Three spin-½ fermions on a ring with a barrier

Three spin-½ fermions (ħ = m = 1) move in the continuum on a ring of circumference 12, with −6 ≤ x ≤ 6, in the potential v(x) = χ[−0.25, 0.25], where χ is 1 on its interval and 0 elsewhere. They have the Gaussian repulsion w(r) = 2 exp(−4r²) along the chord r = (12/π)|sin(πΔx/12)|. E is the lowest doublet without flux. What does a flux Φ of half a quantum do?

Bounds, including those on one-particle levels, are rounded outwards (lower ones down, upper ones up). Gaps come from the printed numbers.

The lowest one-particle levels are:
Φ | orbital | free wavenumber | energy to first order in v | certified at least
0 | 1 | 0 | 0 + 0.042 | 0.020
0 | 2, 3 | ±(1/6)π | 0.137 + 0.042 ± 0.041 | 0.137, 0.205
0 | 4, 5 | ±(1/3)π | 0.548 + 0.042 ± 0.040 | 0.550, 0.628
½ | 1, 2 | ±(1/12)π | 0.034 + 0.042 ± 0.042 | 0.034, 0.086
½ | 3, 4 | ±(1/4)π | 0.308 + 0.042 ± 0.041 | 0.309, 0.384
Dropping w gives E ≥ 2 × 0.020 + 0.137 = 0.177.

A preliminary trial state gives E ≤ 0.36. Bazley's inequality w ≥ P[P(w + c)⁻¹P]⁻¹P − c holds for any projection P and shift c > 0. If P keeps the orbital products with energy under the cutoff 0.36 + 3c, all others stay at or above 0.36, and a finite matrix gives the bound. Projected singly, the pairs in the orbitals (1,1,2), even or odd under exchange, would trade means for harmonic means:
pair | number | ⟨w⟩ | 1/⟨1/(w + 0.1)⟩ − 0.1
(1,1) even | 1 | 0.178 | 0.020
(1,2) odd | 1.5 | 0.1537 − 0.1512 ≈ 0.0025 | 0.0006
(1,2) even | 0.5 | 0.1537 + 0.1512 ≈ 0.3049 | 0.0388
First order is about 0.177 + 0.178 + 1.5 × 0.0025 + 0.5 × 0.3049 ≈ 0.511. The cutoff 0.66 keeps nine doublets and gives 0.225. The best trial state's main configurations in the first eight orbitals have these uncertified weights.
orbitals | energy | in that matrix's lowest state | in the best trial state
(1,1,2) | 2 × 0.020 + 0.137 = 0.177 | 0.9940 | 0.8163
(2,3,3) | 0.137 + 2 × 0.205 = 0.547 | 0.0032 | 0.0666
(1,2,3) | 0.020 + 0.137 + 0.205 = 0.362 | 0.0025 | 0.0408
(1,3,4) | 0.020 + 0.205 + 0.550 = 0.775 | left out | 0.0248
(1,2,5) | 0.020 + 0.137 + 0.628 = 0.785 | left out | 0.0245
(1,1,4) | 2 × 0.020 + 0.550 = 0.590 | 0.0003 | 0.0060
(2,4,4) | 0.137 + 2 × 0.550 = 1.237 | left out | 0.0055
all others | – | under 0.0005 | 0.0155

Rayleigh–Ritz gives upper bounds, and gaps are relative to w's effect, 0.173.
c | cutoff | states | lower | upper | gap | time
0.1 | 0.66 | 9 | 0.22 | 0.45 | 133% | 30 ms
0.3 | 1.26 | 30 | 0.277 | 0.373 | 55% | 30 ms
0.7 | 2.46 | 94 | 0.316 | 0.360 | 25% | 40 ms
1.5 | 4.86 | 281 | 0.339 | 0.353 | 8.1% | 70 ms
3 | 9.36 | 771 | 0.3472 | 0.3504 | 1.8% | 0.29 s
At the fixed cutoff 4.86, c = 0.075 gives 0.280, c = 0.75 gives 0.331, c = 1.5 gives 0.339 and c = 1.65 gives only the omitted states' 4.86 − 3 × 1.65 = −0.09. Altogether 0.3472 ≤ E ≤ 0.3504.

The same method encloses the other states.
state | bound without w | main orbitals and weight | lower | upper | minus E
lowest quartet at Φ = 0 | 0.362 | (1,2,3), over 99% | 0.37661 | 0.37679 | [0.02621, 0.02959]
lowest doublet at Φ = ½ | 0.154 | (1,1,2), 81% | 0.3216 | 0.3247 | [−0.0288, −0.0225]
lowest quartet at Φ = ½ | 0.429 | (1,2,3), over 99% | 0.44267 | 0.44283 | [0.09227, 0.09563]
The flux lowers the ground state by between 0.0225 and 0.0288. The ground state is a doublet at both fluxes.

Other repulsions give:
w | ground state at Φ = 0 | at Φ = ½ | shift
0.2 exp(−4r²) | doublet [0.20922, 0.20964] | doublet [0.18542, 0.18585] | [−0.02422, −0.02337]
0.5 exp(−4r²) | doublet [0.2464, 0.2484] | doublet [0.2224, 0.2244] | [−0.0260, −0.0220]
exp(−4r²) | doublet [0.2913, 0.2959] | doublet [0.2668, 0.2714] | [−0.0291, −0.0199]
3 exp(−4r²) | doublet or quartet [0.3725, 0.3813] | doublet [0.3460, 0.3547] | [−0.0353, −0.0178]